Certifying the spin gap of a seven-site cluster with 13 bonds in the extended Hubbard model

The seven sites have one orbital each, and the 13 bonds are 1–2–3–4–5, 6–7, 1–3, 1–4, 1–5, 1–6, 1–7, 2–5, 2–7 and 3–6. The Hamiltonian is H = −t Σ hᵢⱼ + U Σ nᵢ↑nᵢ↓ + V Σ (nᵢ − 1)(nⱼ − 1), where hᵢⱼ = Σσ (c†ᵢσ cⱼσ + h.c.) hops along a bond. Here t = 1, U = 4 and V = 2 on the bonds, so energies are in units of t.

For seven electrons in this finite lattice model, E(S) is the lowest energy with total spin S. Which spin lies lowest, and by how much?

Bounds are rounded outwards (lower ones down, upper ones up, after a tiny safety margin that can shift even round values). Gaps and percentages come from the rounded numbers.

The one-electron levels are −3.9173, −1, −0.4142, 0.3196, 1, 1.5977 and 2.4142, so seven free electrons leave an open shell, with one in the orbital at 0.3196. Site by site, the frontier orbital is (0.22, −0.57, −0.57, 0.27, 0.27, 0.27, 0.27) at 0.3196. The odd ring on sites 1, 3 and 6 puts the graph outside Lieb's theorem.

S | multiplets | free electrons | E(S) ≤ (numerical eigenvector)
1/2 | 784 | −10.34 | −7.284
3/2 | 392 | −8.93 | −5.983
5/2 | 48 | −6.33 | −4.328
7/2 | 1 | 0.00 | 0.001

The trial states suggest Δ = E(3/2) − E(1/2) ≈ 1.301, but a positive lower bound on Δ needs a lower bound on E(3/2) above −7.284. We minimize ⟨H⟩ over moments for which ⟨A†B⟩ is a positive semidefinite matrix, and verify the dual solution in interval arithmetic. The sector enters as ⟨A†Z⟩ = 0 for Z = Σnᵢ − 7 and the total Sᶻ − S and S⁺, which annihilate a multiplet's top state. Moments are averaged over the four permutations of the sites that preserve H. Rung 0 draws A and B from 1, cᵢσ, nᵢ, nᵢ↑nᵢ↓, cᵢ↑cᵢ↓ and the spins Sᵢ, and each later rung adds a family, all together with adjoints, spin-rotated images and i ↔ j.

rung | added | moments | seconds | E(1/2) ≥ | E(3/2) ≥ | Δ ≥ | Δ ≤
0 | – | 101 and 101 | 0.1 | −11.605 | −9.578 | −2.294 | 5.622
1 | nᵢ↓cᵢ↑ on the 7 sites | 141 and 141 | 0.1 | −11.025 | −9.262 | −1.978 | 5.042
2 | c†c and cc on all 21 pairs (the D, Q and G conditions) | 601 and 601 | 2.3 | −7.633 | −6.141 | 1.143 | 1.650
3 | Sᶻᵢcⱼ↑ + S⁻ᵢcⱼ↓ on the 13 bonds | 809 and 809 | 3.4 | −7.632 | −6.141 | 1.143 | 1.649
4 | nᵢcⱼ↑ on the 13 bonds | 1163 and 1163 | 6.2 | −7.585 | −6.116 | 1.168 | 1.602
5 | c†ⱼ↓cᵢ↑cᵢ↓ on the 13 bonds | 1652 and 1652 | 11 | −7.556 | −6.108 | 1.176 | 1.573
6 | Sᶻᵢcₖ↑ + S⁻ᵢcₖ↓ on the 8 pairs i, k two bonds apart | 2046 and 2046 | 19 | −7.528 | −6.102 | 1.182 | 1.545

Rung 2 is the first to prove Δ > 0, and the last bracket is 28% as wide as the expected gap. For the other spins, rung 2 without the condition on S⁺ gives E(S) ≥ −4.329 for all S ≥ 5/2. So the ground state is a doublet, and these bounds put every other spin at least 1.182 higher. Here the sectors are small enough for verified Cholesky factorizations of H − E. With the numerical eigenvectors they give −7.2849 ≤ E(1/2) ≤ −7.2848 and −5.9838 ≤ E(3/2) ≤ −5.9837, so 1.3010 ≤ Δ ≤ 1.3012. The differences of each rung's two lower bounds, 1.763, 1.492, 1.491, 1.469, 1.448 and 1.426 from rung 1 on, are only estimates. At rung 6, a rotation-invariant mixture with only ⟨S²⟩ ≥ 15/4 has 910 moments and gives E(3/2) ≥ −6.695, a loss of 0.593. Keeping Sᶻ = 3/2 but dropping the condition on S⁺ gives −6.104, a loss of 0.002.

Some uncertified moments at rung 6, beside the symmetry-averaged trial states', are:

moment | S = 1/2, optimum | S = 1/2, trial | S = 3/2, optimum | S = 3/2, trial
⟨Sᶻ₁⟩ | 0.119 | 0.138 | 0.076 | 0.025
⟨Sᶻ₂⟩ | 0.119 | 0.144 | 0.288 | 0.311
⟨Sᶻ₄⟩ | 0.036 | 0.019 | 0.212 | 0.213
⟨h₁₂⟩ | 0.308 | 0.230 | 0.457 | 0.488
⟨h₁₄⟩ | 0.745 | 0.779 | 0.708 | 0.765
⟨h₂₃⟩ | 0.340 | 0.355 | 0.652 | 0.681
⟨h₂₅⟩ | 0.828 | 0.880 | 0.568 | 0.546
⟨h₄₅⟩ | 0.794 | 0.857 | 0.694 | 0.727
electrons per orbital at −1.0000 | 1.784 | 1.827 | 1.775 | 1.857
electrons per orbital at −0.4142 | 1.693 | 1.776 | 1.100 | 1.034
electrons per orbital at 0.3196 | 0.906 | 0.939 | 0.972 | 0.985
electrons per orbital at 1.0000 | 0.304 | 0.182 | 0.877 | 0.953
electrons per orbital at 1.5977 | 0.218 | 0.210 | 0.200 | 0.098

For other values of V the first rungs give these lower bounds on Δ.

V | E(1/2) ≤ | E(3/2) ≤ | difference | rung 1 | rung 2 | rung 3 | rung 4 | rung 5 | rung 6
0 | −4.999 | −4.339 | 0.660 | −0.344 | 0.384 | 0.458 | 0.470 | 0.502 | 0.530
0.5 | −5.391 | −4.678 | 0.713 | −0.600 | 0.482 | 0.531 | 0.554 | 0.579 | 0.602
1 | −5.854 | −5.059 | 0.795 | −0.949 | 0.603 | 0.629 | 0.661 | 0.678 | 0.696
4 | −18.329 | −10.321 | 8.008 | 0.615 | 7.825 | 7.825 | 7.826 | 7.830 | 7.834